The transverse-field Ising model on an 8-site fragment of the simple cubic lattice, at Γ = 1

With Pauli matrices on 8 sites, H = C − Γ Σ Xᵢ and C = Σ J ZᵢZⱼ over 10 bonds:
J = 1 on 1–2, 1–4, 2–7, 3–4, 3–6, 4–5, 4–7, 5–8, 6–7, 7–8
Bound the lowest energy E₀.

Bounds are rounded outwards (lower ones down, upper ones up), and the values g(b) are rounded down before they are summed. Errors come from the printed bounds.

C is least, −10, in 2 configurations, such as {1,3,5,7} down. So −10 − 8×1 = −18 ≤ E₀ ≤ −10. Give each site half of its bonds' energy, of size at most ½Σ|J|. Xᵢ anticommutes with that, so E₀ ≥ −6×√(1² + 1²) − 2×√(1² + 2²) ≥ −12.958.

No off-diagonal element is positive, so E₀ ≥ min Hψ/ψ over configurations, for any ψ > 0 (Barta). Take ψ = r^(C/2) with r = 0.672. If flipping site i raises C by 2bᵢ, then Hψ/ψ = Σ g(bᵢ) with g(b) = −b/2 − 0.672ᵇ, which is at least −2.204 at b = 4, −1.452 at 2, −1 at 0, −1.215 at −2, −2.904 at −4. The worst configuration at each value of C:
C | configurations | down spins of the worst | Hψ/ψ
−10 | 2 | {1,3,5,7} | 2g(4) + 6g(2) ≥ −13.12
−6 | 18 | {2,4,6} | g(4) + 5g(2) + g(0) + g(−2) ≥ −11.679
−2 | 108 | {1,3,5} | 4g(2) + 3g(0) + g(−4) ≥ −11.712
2 | 108 | {1,3} | 2g(2) + 3g(0) + 2g(−2) + g(−4) ≥ −11.238
6 | 18 | {1} | g(2) + g(0) + 5g(−2) + g(−4) ≥ −11.431
10 | 2 | {} | 6g(−2) + 2g(−4) ≥ −13.098
So Barta's bound is E₀ ≥ −13.12.

The eigenvector certifies −11.79196 ≤ E₀ ≤ −11.79195. It has mean X ≈ 0.46, and weight ≈ 0.63 on the 2 minima of C. Optimized Barta and Rayleigh bounds, with sizes counted after symmetry, and errors from that upper end relative to the 1.79195 that it gains below −10:
  log ψ ∝ C (1 parameter): −13.116 (74%) and −11.509 (16%)
  a weight per bond (3 parameters): −12.820 (57%) and −11.564 (13%)
  + ZᵢZⱼ at distance 2 (5 parameters): −12.074 (16%) and −11.726 (3.7%)
  + all ZᵢZⱼ (6 parameters): −11.985 (11%) and −11.745 (2.6%)
  + any function of each bᵢ (8 parameters): −11.871 (4.4%) and −11.775 (0.95%)
Minimizing ⟨H⟩ subject only to ⟨O†O⟩ ≥ 0 needs no enumeration. It gives −12.045 (14%; 20 moments) with O spanned by 1 and single Paulis, −12.045 (14%; 31 moments) with bond ZZ too and −11.816 (1.3%; 116 moments) with all bond strings.

The two simple lower bounds at other fields, each retuned:
Γ | anticommutation ≥ | r | Barta ≥ | E₀ ≤
0.25 | −10.22 | 0.45 | −10.33 | −10.10
3 | −26.19 | 0.8517 | −26.22 | −24.88
10 | −80.70 | 0.9514 | −80.70 | −80.25